Sturmian bounds for LiHeH₄⁸⁺ as a piece of the square lattice

Nuclei 1–6, of charges 2, 1, 1, 1, 3, 1, are fixed in the xy plane at (0,0), (0,1), (1,1), (1,2), (2,1) and (3,1), in units of 0.6. An electron in ℝ³, at distances r₁, …, r₆ from them, has H = −½Δ − 2/r₁ − 1/r₂ − 1/r₃ − 1/r₄ − 3/r₅ − 1/r₆ in atomic units. We enclose its ground energy E.

Bounds are rounded outwards (lower ones down, upper ones up), and the ratios Mv/v up for E's lower bound and down for its upper one. Gaps and percentages of −E come from the printed bounds.

The point group is Cs, and no two sites are equivalent. The table gives the distances Rᵢⱼ, the potential of the other charges Zⱼ, and ⟨H⟩ (rounded up) in each nucleus's own 1s orbital. Distances, overlaps and matrices are shown rounded, but used unrounded.
site | to 1 | to 2 | to 3 | to 4 | to 5 | to 6 | Σ Zⱼ/Rᵢⱼ | 1s energy
1 | 0 | 0.6 | 0.849 | 1.34 | 1.34 | 1.90 | 6.35 | −7.86
2 | 0.6 | 0 | 0.6 | 0.849 | 1.2 | 1.8 | 9.23 | −6.38
3 | 0.849 | 0.6 | 0 | 0.6 | 0.6 | 1.2 | 11.5 | −7.04
4 | 1.34 | 0.849 | 0.6 | 0 | 0.849 | 1.34 | 8.62 | −6.35
5 | 1.34 | 1.2 | 0.6 | 0.849 | 0 | 0.6 | 6.84 | −11.0
6 | 1.90 | 1.8 | 1.2 | 1.34 | 0.6 | 0 | 8.19 | −5.88
Site 5 gives E ≤ −11.0, and merging all 9 units of charge gives E ≥ −40.5.

In the inner product of −½Δ + k²/2, k/rᵢ = Σₙ Pᵢₙ/n, where Pᵢₙ projects on the n² Sturmians of shell n about site i (hydrogen orbitals, all with exponent k). So H ≥ −k²/2 exactly when K = Σ ZᵢPᵢₙ/n is at most k (Birman–Schwinger). Past shell N, replacing 1/n by 1/(N+1) raises K and gives a lower bound on E, while replacing it by 0 gives an upper bound. As Σₙ Pᵢₙ = 1, either leaves a finite matrix.

For N = 1, K ≤ 4.5 + ½Σ ZᵢPᵢ₁, and that sum's nonzero eigenvalues are those of Mᵢⱼ = S(Rᵢⱼ)Zⱼ, with the overlap S(R) = (1+kR)e^(−kR). For a positive v, the top one lies between the least and greatest (Mv)ᵢ/vᵢ (Collatz–Wielandt). At k = 6.1, S(0.6) = 0.120, S(0.849) = 0.035, S(1.2) = 0.0055, S(1.34) = 0.0026 and the rest are under 0.0005. Here are M and a v:
M | 1 | 2 | 3 | 4 | 5 | 6 | v | Mv/v
1 | 2 | 0.120 | 0.035 | 0.003 | 0.008 | <0.001 | 1 | 2.173
2 | 0.240 | 1 | 0.120 | 0.035 | 0.017 | <0.001 | 1 | 1.428
3 | 0.070 | 0.120 | 1 | 0.120 | 0.360 | 0.006 | 1 | 2.035
4 | 0.005 | 0.035 | 0.120 | 1 | 0.105 | 0.003 | 1 | 1.372
5 | 0.005 | 0.006 | 0.120 | 0.035 | 3 | 0.120 | 2 | 3.143
6 | <0.001 | <0.001 | 0.006 | 0.003 | 0.360 | 1 | 1 | 1.728
So K ≤ 4.5 + 3.143/2 ≤ 6.1, and E ≥ −18.605.
For the upper bound, K ≥ Σ ZᵢPᵢ₁. At k = 3.5, S(0.6) = 0.380, S(0.849) = 0.204, S(1.2) = 0.078, S(1.34) = 0.052, S(1.8) = 0.013 and S(1.90) = 0.010. Here are M and a v:
M | 1 | 2 | 3 | 4 | 5 | 6 | v | Mv/v
1 | 2 | 0.380 | 0.204 | 0.052 | 0.156 | 0.010 | 4 | 3.505
2 | 0.759 | 1 | 0.380 | 0.204 | 0.234 | 0.013 | 4 | 3.768
3 | 0.407 | 0.380 | 1 | 0.380 | 1.139 | 0.078 | 9 | 3.519
4 | 0.104 | 0.204 | 0.380 | 1 | 0.611 | 0.052 | 5 | 3.835
5 | 0.104 | 0.078 | 0.380 | 0.204 | 3 | 0.380 | 15 | 3.521
6 | 0.020 | 0.013 | 0.078 | 0.052 | 1.139 | 1 | 7 | 3.596
So K reaches 3.505 ≥ 3.5, and E ≤ −6.125.

More shells, with k tuned, give these bounds in interval arithmetic. Only functions invariant under Cs are needed, as the ground state is positive.
N | functions | tail 9/(N+1) | lower | upper | gap/(−E) | time
1 | 6 | 9/2 | −18.2 | −6.2 | 105% | 40 ms
2 | 24 | 3 | −13.5 | −8.3 | 46% | 30 ms
3 | 60 | 9/4 | −12.1 | −10.0 | 18% | 40 ms
4 | 120 | 9/5 | −11.71 | −10.82 | 7.8% | 50 ms
6 | 336 | 9/7 | −11.51 | −11.24 | 2.4% | 0.1 s
8 | 720 | 1 | −11.46 | −11.34 | 1.1% | 0.5 s
11 | 1716 | 3/4 | −11.435 | −11.385 | 0.44% | 4.0 s
From N = 6 to 11 the gap falls like N^−2.8. The upper bound passes site 5's −11.0 by N = 6. An uncertified Ritz calculation in 276 Gaussians gives −11.415.

A cut only misprices the weight beyond it. Here, uncertified, are the N = 11 trial state's weights ⟨Pᵢₙ⟩ in percent, the Gaussians' ⟨1/rᵢ⟩ = −∂E/∂Zᵢ, and the same derivative of the N = 2 lower bound.
site | n=1 | 2 | 3 | 4 | 5 | 6 | n>6 | ⟨1/rᵢ⟩ | at N=2
1 | 2.0 | 7.2 | 19.5 | 28.6 | 19.9 | 7.8 | 15.0 | 0.874 | 1.54
2 | 3.6 | 13.8 | 26.1 | 26.3 | 13.2 | 5.6 | 11.4 | 1.02 | 1.56
3 | 28.4 | 39.9 | 21.2 | 4.6 | 2.2 | 1.1 | 2.6 | 1.93 | 2.02
4 | 7.3 | 28.2 | 37.4 | 14.7 | 4.5 | 2.6 | 5.3 | 1.32 | 1.67
5 | 74.3 | 19.3 | 5.0 | 0.8 | 0.3 | 0.1 | 0.2 | 2.93 | 4.45
6 | 7.9 | 30.2 | 36.9 | 15.5 | 4.4 | 1.8 | 3.3 | 1.37 | 1.91
So ⟨−½Δ⟩ ≈ −11.42 + 2×0.874 + 1.02 + 1.93 + 1.32 + 3×2.93 + 1.37 ≈ 4.8. Cutting only some sites from 8 shells to 2 drops the lower bound from −11.46 to −12.28 for {1} (7.2% of −E), −11.76 for {2} (2.6%), −11.61 for {4} (1.3%), −11.58 for {6} (1.1%), −11.53 for {3} (0.61%) and −11.48 for {5} (0.18%).

Multiplying every length by t, at N = 8, with the nuclear repulsion U ≥ 35.38/t:
t | E | gap/(−E) | E + U at least
0.25 | [−24.377, −24.355] | 0.090% | 117
0.5 | [−17.147, −17.109] | 0.22% | 53.6
0.75 | [−13.556, −13.489] | 0.50% | 33.6
1 | [−11.46, −11.34] | 1.1% | 23.9
1.25 | [−10.13, −9.93] | 2.0% | 18.1
1.5 | [−9.23, −8.94] | 3.2% | 14.3
2 | [−8.15, −7.63] | 6.8% | 9.54
E rises with t (Lieb–Simon), so each row's lower bound holds out to the next, starting from −40.5 at t = 0. That keeps E + U above Li²⁺'s −4.5 for all t ≤ 2.